An exciton in a dielectric quantum well

Both carriers lie in the midplane of a slab of width L = 0.25, with 3/2 times its surroundings' permittivity, so v = 1/r + 2Σ 0.2ⁿ/√(r² + 0.0625n²) over n ≥ 1. In excitonic units the relative motion in the continuum plane has H = −½∇² + V, with V = −v. Enclose E, the third level with angular momentum m = 0.

Bounds are rounded outwards (lower ones down, upper ones up), and coefficients so as to lower each tangent and raise the parabola. Gaps and percentages come from the printed numbers.

Near 0, v ≈ 1/r + 1.785, and far out v ≈ 1.5/r − (15/512)/r³. Since V ≥ −1.5/r, the Coulomb level with two nodes, n = 5/2, gives E ≥ −1.5²/(2·2.5²) = −9/50. V is convex in 1/r, so it lies above its tangent at r = 4.3, −0.0008 − 1.496/r. Hence E ≥ −0.0008 − 1.496²/(2·2.5²) ≥ −0.1799. V is concave in r², so it lies below the parabola −0.1406 + 0.0001831r² that touches at r = 16. Its frequency is ω = √0.0003662, so E ≤ −0.1406 + 5ω ≤ −0.0449.

Some values, each from the unrounded v:
r | r·v | V | tangent | parabola
0.2 | 1.28 | −6.42 | −7.48 | −0.141
0.7 | 1.45 | −2.08 | −2.14 | −0.141
2 | 1.49 | −0.747 | −0.749 | −0.140
3 | 1.50 | −0.499 | −0.499 | −0.139
5 | 1.50 | −0.300 | −0.300 | −0.136
7 | 1.50 | −0.214 | −0.215 | −0.132
10 | 1.50 | −0.150 | −0.150 | −0.122
20 | 1.50 | −0.0750 | −0.0756 | −0.0674
30 | 1.50 | −0.0500 | −0.0507 | 0.0242

Temple's E ≥ ⟨H⟩ − variance/(ρ − ⟨H⟩) needs a floor ρ under all but three levels of m = 0. The tangent at r = 8.2, with n = 7/2, gives −0.0002 − 1.499²/(2·3.5²) ≥ −0.092. That is used as ρ.

Lehmann's and Ritz's bounds from (1 + (α − 2)r)exp(−αr), with a geometric sequence of α chosen afresh in each row. The moments (uncertified) are Ritz's, and the variance is that of the mixture with the highest Temple bound. Gaps are relative to the binding at the best upper bound.
functions | first α | ratio | ⟨r⟩ | ⟨v⟩ | variance | lower | upper | gap/binding | seconds, given the α
3 | 0.39 | 2 | 7.36 | 0.297 | 5.5e-4 | −0.1727 | −0.1649 | 0.047 | 0.05
4 | 0.4 | 2 | 7.17 | 0.314 | 7.4e-5 | −0.1666 | −0.1655 | 0.0066 | 0.03
5 | 0.5 | 1.5 | 6.74 | 0.331 | 5.2e-5 | −0.16649 | −0.16591 | 0.0035 | 0.03
7 | 0.5 | 1.3 | 6.86 | 0.325 | 9.2e-6 | −0.16615 | −0.16603 | 7.2e-4 | 0.04
10 | 0.5 | 1.3 | 6.86 | 0.325 | 1.7e-6 | −0.166046 | −0.166033 | 7.8e-5 | 0.05
14 | 0.4 | 1.3 | 6.85 | 0.325 | 4.6e-9 | −0.166034763 | −0.166034714 | 3.0e-7 | 0.06

So −0.166034763 ≤ E ≤ −0.166034714. Half of the variance comes from r < 0.55 with three functions, and from r < 1.9 with 14. Relative to the binding energy, the earlier lower bounds fall short of the best upper one by 8.4% (Coulomb) and 8.4% (tangent).

Some low levels:
m, level | tangent | parabola | lower | upper
0, 1 | −3.337 | −1.058 | −3.03520 | −3.03519
1, 1 | −0.4926 | −0.278 | −0.48254 | −0.48253
0, 2 | −0.4926 | −0.1247 | −0.43710 | −0.43709
2, 1 | −0.1799 | −0.1247 | −0.17923 | −0.17922
1, 2 | −0.1799 | −0.07 | −0.17640 | −0.17639
0, 3 | −0.1799 | −0.0449 | −0.16604 | −0.16603
So 2p lies at least 0.0454 below 2s, with which 1/r makes it degenerate. The first two s levels' upper bounds give binding energies in the ratio 6.9, against 9 for 1/r.